The size of the ground state of a Cornell potential with a softened coupling for bottom–charm mesons, from energies alone

In the continuum in three dimensions, H = −0.4∇² + V(r), in GeV and GeV⁻¹, for a reduced mass of 1.25, with V(r) = −0.6(1 − e^(−4r))/r + 0.16r. Without its wavefunction, bound the ground state's kinetic energy ⟨T⟩, ⟨r²⟩, ⟨1/r⟩, the density at the origin, and the polarizability α, defined by the second-order shift −½αF² under a potential Fz. Each gap is relative to the middle of its interval.

Bounds are rounded outwards (lower ones down, upper ones up), and the least transition energy Δ is rounded down. Gaps and other percentages come from the printed numbers.

Validated node counts give 0.0826518 < E < 0.0826519 for the ground state, and put the lowest p level above 0.4828556. So every dipole transition costs at least Δ = 0.400203. The Thomas–Reiche–Kuhn sum Σ(Eₙ − E)|⟨n|z|0⟩|² = 0.4 then gives ⟨r²⟩ ≤ 1.2/Δ ≤ 2.9985 and ⟨T⟩ ≥ 3Δ/4 ≥ 0.30015 (Bertlmann–Martin).

For any f, the ground-state energy E(δ) of H + δf is concave in δ, with slope ⟨f⟩ at 0. So ⟨f⟩ lies between (E(δ) − E)/δ and (E − E(−δ))/δ, which need only lower bounds on E(±δ) and the upper bound on E. A numerical wavefunction was used to choose the size of δ, but any δ gives valid bounds.

For f = T, which changes the mass:
δ | E(δ) above | lower | E(−δ) above | upper | gap
0.1 | 0.11478 | 0.321 | 0.04699 | 0.357 | 11%
0.02 | 0.0893369 | 0.3342 | 0.0758268 | 0.3413 | 2.1%
0.004 | 0.0839998 | 0.3369 | 0.0812981 | 0.3385 | 0.47%

For f = r², H − δf is unbounded below, which gives no upper bound:
δ | E(δ) above | lower
0.02 | 0.13523 | 2.62
0.004 | 0.0938765 | 2.806
0.0008 | 0.0849318 | 2.849

For f = 1/r:
δ | E(δ) above | lower | E(−δ) above | upper | gap
0.05 | 0.126791 | 0.882 | 0.036841 | 0.917 | 3.9%
0.01 | 0.0916115 | 0.8959 | 0.0736252 | 0.9027 | 0.76%
0.002 | 0.0844490 | 0.8985 | 0.0808518 | 0.9001 | 0.18%

For f = V′ = 0.6/r² + 0.16 + (−0.6/r² − 2.4/r)e^(−4r):
δ | E(δ) above | lower | E(−δ) above | upper | gap
0.05 | 0.113326 | 0.613 | 0.051060 | 0.632 | 3.1%
0.01 | 0.0888593 | 0.6207 | 0.0764075 | 0.6245 | 0.61%
0.002 | 0.0838962 | 0.62215 | 0.0814059 | 0.62300 | 0.14%

From ⟨T⟩ ≤ 0.3385, Heisenberg's inequality gives ⟨r²⟩ ≥ 0.9/⟨T⟩ ≥ 2.6587, and its Coulomb version gives ⟨1/r⟩ ≤ √(⟨T⟩/0.4) ≤ 0.91992. The first is exact for a Gaussian and the second for an exponential. At the uncertified true values, ⟨T⟩ ≈ 0.33770, ⟨r²⟩ ≈ 2.8617 and ⟨1/r⟩ ≈ 0.89931, these two inequalities miss by 6.9% and 2.2%, while the sum rule misses ⟨r²⟩ by 4.8% and ⟨T⟩ by 11%.

Altogether 2.849 ≤ ⟨r²⟩ ≤ 2.9985. Since α = 2Σ|⟨n|z|0⟩|²/(Eₙ − E), Cauchy–Schwarz with the sum rule gives α ≥ ⟨r²⟩²/1.8 ≥ 4.50 (Kirkwood), and replacing each denominator by Δ gives α ≤ 2⟨r²⟩/(3Δ) ≤ 5.00. By Schwinger's identity, |ψ(0)|² = ⟨V′⟩/(1.6π) is between 0.12377 and 0.12395.

The same steps for other parameters, each with its own small δ:
- V = −0.6(1 − e^(−r))/r + 0.16r has Δ = 0.29385 and 0.2203 ≤ ⟨T⟩ ≤ 0.2285, so 3.938 ≤ ⟨r²⟩ ≤ 4.084, which miss the uncertified 4.0305 by 2.3% and 1.3%. Concavity gives ⟨r²⟩ ≥ 4.024, so 8.99 ≤ α ≤ 9.27.